Exactly solvable pieces for the SU(4) Heisenberg model on the stacked honeycomb lattice, J = (3/4, 1)

SU(4) spins, each with four colours, sit on the infinite stacked honeycomb lattice (identical layers directly above each other). Its 3D cell has two sites (A1, A2), and A2(−1,0,0) is A2 shifted by (−1,0,0) cells. Each cell's five bonds form two symmetry classes:
class 1, J₁ = 3/4: A1–A2, A1–A2(−1,0,0), A1–A2(0,−1,0) (in a layer, making sheets)
class 2, J₂ = 1: A1–A1(0,0,1), A2–A2(0,0,1) (between layers, making chains)
H = Σ J Pᵢⱼ counts each bond once, and Pᵢⱼ swaps two sites' colours. Bound the ground-state energy per site, e.

Decimal bounds are rounded outwards (lower ones down, upper ones up). Gaps and percentages come from the printed numbers.

Let pₖ be the mean of ⟨P⟩ over class k. The classes have 3/2 and 1 bonds per site, so e = (9/8)p₁ + p₂. An operator inequality on a small piece, averaged over its symmetry copies, constrains p₁ and p₂ in any state. Minimizing e under such constraints gives a lower bound. A piece's sites are numbered as listed. The sum C of all swaps within a set equals Σ (column − row) over the boxes of its Young diagram, which has at most four rows, and subsets' diagrams combine by the Littlewood–Richardson rule. Diagrams are given by row lengths, in the order of the C terms.

Single bonds allow −1 ≤ p₁, p₂ ≤ 1, so e ≥ −17/8, with the optimum p = (−1, −1).

Stars.
(a) On the five-arm star {A1, A2, A1(0,0,1), A1(0,0,−1), A2(−1,0,0), A2(0,−1,0)}, P₁₂+P₁₃+P₁₄+P₁₅+P₁₆ = C(1…6) − C(2…6) has minimum −3, at [2,2,1,1] [2,2,1] (C = −5, −2) and [3,1³] [3,1,1] (C = −3, 0), and next −2, for example at [3,2,1] [3,2] (C = 0, 2). Its bonds 1–2, 1–5, 1–6 (class 1) and 1–3, 1–4 (class 2) give 3p₁ + 2p₂ ≥ −3, which the last optimum's −5 violates.
By p₂ ≥ −1 and (a), e = (1/4)p₂ + (3/8)(3p₁ + 2p₂) ≥ −1/4 − 9/8 = −11/8, now at p = (−1/3, −1).

Complete multipartite pieces gain nothing, as p = (−1/3, −1) still satisfies the one inequality kept for these pieces: 2p₁ + 2p₂ ≥ −4, from equal weights on the square {A1, A2(0,0,1), A2, A1(0,0,1)} (opposite corners first).

Trial states give upper bounds.
A group of n sites, antisymmetrized in n colours, has P = −1 inside. Between groups of n and m sites with s colours in common, ⟨P⟩ = s/(nm).
Colour {A1, A1(0,0,1)} with 1,2, {A2, A2(0,0,1)} with 3,4, {A1(0,0,2), A1(0,0,3), A1(0,0,4)} with 1,3,4 and {A2(0,0,2), A2(0,0,3), A2(0,0,4)} with 1,2,3, and repeat by (1,0,0), (1,−2,3) and (0,1,1). Then p₁ = (5 × 0 + 8 × 2/9 + 2 × 1/3)/15 = 22/135 and p₂ = (6 × (−1) + 4 × 1/6)/10 = −8/15, so e ≤ −7/20 = −0.35.
Colour {A1, A2, A1(0,0,1), A2(0,0,1)} with 1,2,3,4, and repeat by (1,0,0), (0,1,0) and (0,0,2). Then p₁ = (2 × (−1) + 4 × 1/4)/6 = −1/6 and p₂ = (2 × (−1) + 2 × 1/4)/4 = −3/8, so e ≤ −9/16 = −0.5625.
Random colours have e = 17/32, and the second state gains 35/32 on that.

Each row keeps the pieces above it, except in the last column. Gaps run from the exact fractions above to the −9/16 of the second state, relative to that gain.
pieces added | inequalities kept for these pieces (the strongest for each left side) | e ≥ | gap | e ≥ from these and single bonds
single bonds | 4 | −2.1250 | 143% | −2.1250
stars | 7 | −1.3750 | 74% | −1.3750
complete multipartite pieces | 1 | −1.3750 | 74% | −2.1250
Of the inequalities kept in all rows together, six aren't printed above, as no bound in the table needs them.

So −1.3750 ≤ e ≤ −0.5625. The second state leaves slack 5/8 in p₂ ≥ −1 and 7/4 in (a). Multiplied by 1/4 and 3/8, that is 19% and 81% of the gap of 13/16. With e ≤ −9/16, single bonds and the lettered inequalities force p₁ ≤ 0.389; p₂ ≤ 0.563.

Varying J₁ alone needs no new inequality. The bound is then a broken line:
J₁ | optimal p | e ≥
0 to 1 | (−1/3, −1) | −1 − (1/2)J₁
1 to 2 | (−1, 0) | −(3/2)J₁